Temple and Schur bounds for Fe₄ as a cubane

All 4 sites are Fe³⁺ (s = 5/2). H = Σ J Sᵢ·Sⱼ over 6 bonds (model values, cm⁻¹):
J = 44 on 2–3
J = 40 on 1–2, 1–3, 1–4, 2–4
J = 35 on 3–4
Bound E(S), the lowest energy of total spin S, and find the ground state's spin.

Bounds are rounded outwards (lower ones down, upper ones up), and the squared elements w and the terms of Schur's sum are rounded up. Errors and differences come from the printed numbers.

With S(…) summing spins, H is H₀ = 35 S₃·S₄ + 40 S₁·S(3,4) + 40 S(1,3,4)·S₂ plus V = 4 S₂·S₃. If S(3,4) and S(1,3,4) have spins a and b, H₀ has Kambe's levels ε = −2.5 a(a+1) + 20 S(S+1) − 656.25. Also 4 S₂·S₃ ≥ −4×(5/2)×(5/2 + 1) = −35.

By Weyl, a sector's nth level is at least its nth ε − 35; ρ is this bound for n = 2. Its first Kambe state has ⟨H⟩ = η ≥ E, where each bond of V adds J × projection factors × the dot product of the groups it joins. V's squared elements w to other states follow from 6j symbols, and only nonzero ones are listed. Temple gives E ≥ η − Σw/(ρ − η) if η < ρ. The Schur complement gives E ≥ L if L < ρ and Σ w/(ε − 35 − L) ≤ η − L.

S = 0, 6 multiplets: (a, b) = (5, 5/2) at ε = −731.25, (4, 5/2) at −706.25, (3, 5/2) at −686.25, (2, 5/2) at −671.25, …
  η = −731.25 + 4×(6/7)×(−35/4) = −761.25, and ρ = −741.25.
  To (4, 5/2) at −706.25: w = 4²×275/144 < 30.56
  Temple: E ≥ −761.25 − 30.56/20 ≥ −762.778.
  Schur: L = −762.677 works, as 30.56/21.427 ≤ 1.4263 ≤ 1.427.

S = 1, 15 multiplets: (a, b) = (5, 5/2) at ε = −691.25, (5, 7/2) at −691.25, (4, 3/2) at −666.25, (4, 5/2) at −666.25, …
  η = −691.25 + 4×(6/7)×(−31/4) = −20099/28, between −717.8215 and −717.8214. The lowest ε is degenerate, so Weyl's E ≥ −726.25 stands.

Diagonalization certifies −762.14231 ≤ E(0) ≤ −762.14230. Errors from that upper end, relative to η − E ≈ −761.25 + 762.1423 = 0.8923, with Schur and Ritz keeping the lowest Kambe states exactly:
  Weyl: ≥ −766.25 (460%)
  Temple: ≥ −762.778 (71%)
  1 state: ≥ −762.677 (60%), ≤ −761.25 (100%)
  2 states: ≥ −762.164 (2.4%), ≤ −762.102 (4.5%)
  3 states: ≥ −762.14305 (0.084%), ≤ −762.1408 (0.17%)
  5 states: ≥ −762.14231 (<0.01%), ≤ −762.14230 (<0.01%)
Second-order perturbation theory, −761.25 − 30.56/25 ≈ −762.472, is too low by 37% of η − E.

For other spins Weyl gives E(2) ≥ −646.25 from (5, 5/2), E(3) ≥ −526.25 from (5, 5/2), E(4) ≥ −366.25 from (5, 5/2), and no less for the rest. So S = 0 is lowest, by between −726.25 + 762.1423 = 35.8923 and −717.8214 + 762.14231 = 44.32091 cm⁻¹.